Handy–Bessis bounds for the potential 0.1x⁶ − 5x³ on x > 0

A particle is held in x > 0 by a hard wall, where ψ = 0. It has H = ½p² + V, with V = 0.1x⁶ − 5x³ and ħ = m = 1. Bound the lowest level, E₀.

Bounds, including derived ones, are rounded outwards (lower ones down, upper ones up). Unless stated otherwise, widths and widening factors come from the printed numbers.

The lowest state has no node, so μₜ = ∫xᵗψ dx are the moments of a positive measure. For a test function h, (H − E)h = R with
  R = −0.5h″ + (0.1x⁶ − 5x³ − E)h.
At E = E₀, ∫Rψ dx = −σh(0), where σ = 0.5|ψ′| at x = 0. Taking h = xᵗ gives
  0.1μₜ₊₆ − 5μₜ₊₃ − Eμₜ − 0.5t(t − 1)μₜ₋₂ + σδₜ₀ = 0
With μ₀ = 1, in terms of E, μ₁, μ₂, μ₃, μ₄, μ₅ and μ₆,
  σ = E + 5μ₃ − 0.1μ₆
  μ₇ = 10Eμ₁ + 50μ₄
  μ₈ = 10 + 10Eμ₂ + 50μ₅
  μ₉ = 30μ₁ + 10Eμ₃ + 50μ₆

Their Hankel matrix must be positive, also when weighted by x. For instance,
  μ₅μ₇ − μ₆² = 10Eμ₁μ₅ + 50μ₄μ₅ − μ₆² ≥ 0
  μ₆μ₈ − μ₇² = 10μ₆ − 100E²μ₁² − 1000Eμ₁μ₄ + 10Eμ₂μ₆ − 2500μ₄² + 50μ₅μ₆ ≥ 0
Where that fails, some h has R > 0 and is not negative at a wall, which the integral above forbids at E₀. At E = −60,
  h = x⁴ − 12x³ + 53x² − 102.1x + 72.67
  h″ = 12x² − 72x + 106
  R = 0.1x¹⁰ − 1.2x⁹ + 5.3x⁸ − 15.21x⁷ + 67.267x⁶ − 265x⁵ + 570.5x⁴ − 1083.35x³ + 3174x² − 6090x + 4307.2
R is positive for x > 0, with minimum 0.028 at x ≈ 2.90. As h > 0 too, the local energy E + R/h exceeds E, and E₀ > −60 (Barta).
At E = −60,
  h = x⁶ − 70x⁴ + 330x³ − 450x² − 125x + 473
  h″ = 30x⁴ − 840x² + 1980x − 900
  R = 0.1x¹² − 7x¹⁰ + 28x⁹ − 45x⁸ + 337.5x⁷ − 1542.7x⁶ + 2250x⁵ − 3590x⁴ + 17435x³ − 26580x² − 8490x + 28830
R is positive for x > 0, with minimum 4.6 at x ≈ 2.93. Also h > 0, so E₀ > −60.
At E = −53,
  h = x⁶ − 17.4x⁵ + 124.4x⁴ − 467.6x³ + 974.8x² − 1069.55x + 483.26
  h″ = 30x⁴ − 348x³ + 1492.8x² − 2805.6x + 1949.6
  R = 0.1x¹² − 1.74x¹¹ + 12.44x¹⁰ − 51.76x⁹ + 184.48x⁸ − 728.955x⁷ + 2439.326x⁶ − 5796.2x⁵ + 11925.95x⁴ − 27025.1x³ + 50918x² − 55283.35x + 24637.98
R is positive for x > 0, with minimum 0.026 at x ≈ 2.55. Here h(0) = 483.26, and h changes sign at x ≈ 2.37 and 3.43. Kept only where h < 0, so that hR < 0, the test function is a trial state of energy below E, so E₀ < −53.
At E = −55,
  h = x⁸ − 173x⁶ + 1624x⁵ − 6760x⁴ + 14740.7x³ − 16282x² + 6800.1x + 615.59
  h″ = 56x⁶ − 5190x⁴ + 32480x³ − 81120x² + 88444.2x − 32564
  R = 0.1x¹⁴ − 17.3x¹² + 157.4x¹¹ − 676x¹⁰ + 2339.07x⁹ − 9693.2x⁸ + 34480.01x⁷ − 83184.941x⁶ + 170730x⁵ − 403205.5x⁴ + 791420.55x³ − 854950x² + 329783.4x + 50139.45
R is positive for x > 0, with minimum 0.010 at x ≈ 2.62. Here h(0) = 615.59, and h changes sign at x ≈ 2.36 and 3.45, so E₀ < −55.
The table has the best bounds found as more moments are used, each with an exactly checked h. Diagonalization guides the search for E. The interval's width is relative to the first excitation energy, E₁ − E₀ ≈ 10.9.

moments up to | matrix size | E₀ | width | seconds
x⁶ | 4 | ≥ −62.6 | — | 0.03
x⁸ | 5 | ≥ −62.6 | — | 0.05
x¹⁰ | 6 | ≥ −59.1 | — | 0.05
x¹² | 7 | [−58.9, −53.9] | 0.46 | 0.06
x¹⁴ | 8 | [−57.7, −55.3] | 0.22 | 0.07
x¹⁶ | 9 | [−57.23, −56.2] | 0.094 | 0.08
x²⁰ | 11 | [−56.91, −56.72] | 0.017 | 0.1
x²⁴ | 13 | [−56.872, −56.836] | 0.0033 | 0.2
x²⁸ | 15 | [−56.859, −56.8515] | 6.9×10⁻⁴ | 0.3
x³² | 17 | [−56.8543, −56.8531] | 1.1×10⁻⁴ | 0.4
x⁴⁰ | 21 | [−56.853714, −56.853690] | 2.2×10⁻⁶ | 0.9

With moments up to x¹⁶: leaving out the matrix weighted by x changes the unrounded width by less than 3%. Leaving out the sign of σ widens the interval to [−57.32, −55.2], by a factor of 2.1. Any positive factor may multiply both the measure and the test function, which changes the recursion. With moments up to x¹⁶, and factors scaled to the diagonalized state's size:

factor | E₀ | width
exp(−0.2x) | [−57.20, −56.1] | 0.10
exp(−0.5x) | [−57.16, −55.9] | 0.12
exp(−1.3x) | [−57.34, −55.9] | 0.13
exp(−0.04x²) | [−57.18, −56.1] | 0.099
exp(−0.1x²) | [−57.13, −56.0] | 0.10
exp(−0.2x²) | [−57.17, −56.1] | 0.098

None of these factors narrows the interval.

Let E* be the lowest level for V = 0.1x⁶ − 2.5x³. With test functions h,
  R = −0.5h″ + (0.1x⁶ − 2.5x³ − E)h
  0.1μₜ₊₆ − 2.5μₜ₊₃ − Eμₜ − 0.5t(t − 1)μₜ₋₂ + σδₜ₀ = 0
  σ = E + 2.5μ₃ − 0.1μ₆
  μ₇ = 10Eμ₁ + 25μ₄
  μ₈ = 10 + 10Eμ₂ + 25μ₅
At E = −14,
  h = x⁴ − 9x³ + 29x² − 39.6x + 20
  h″ = 12x² − 54x + 58
  R = 0.1x¹⁰ − 0.9x⁹ + 2.9x⁸ − 6.46x⁷ + 24.5x⁶ − 72.5x⁵ + 113x⁴ − 176x³ + 400x² − 527.4x + 251
R is positive for x > 0, with minimum 0.040 at x ≈ 2.33. Also h > 0, so E* > −14.
At E = −7,
  h = x⁶ − 13.4x⁵ + 70x⁴ − 181x³ + 246x² − 174.5x + 54.2
  h″ = 30x⁴ − 268x³ + 840x² − 1086x + 492
  R = 0.1x¹² − 1.34x¹¹ + 7x¹⁰ − 20.6x⁹ + 58.1x⁸ − 192.45x⁷ + 464.92x⁶ − 708.8x⁵ + 911.25x⁴ − 1268.5x³ + 1302x² − 678.5x + 133.4
R is positive for x > 0, with minimum 0.076 at x ≈ 1.51. Here h(0) = 54.2, and h changes sign at x ≈ 1.37 and 2.92, so E* < −7.
Moments up to x⁴⁰ put E* in [−12.1571728, −12.1571710], and E* − E₀ in [44.6965172, 44.6965430].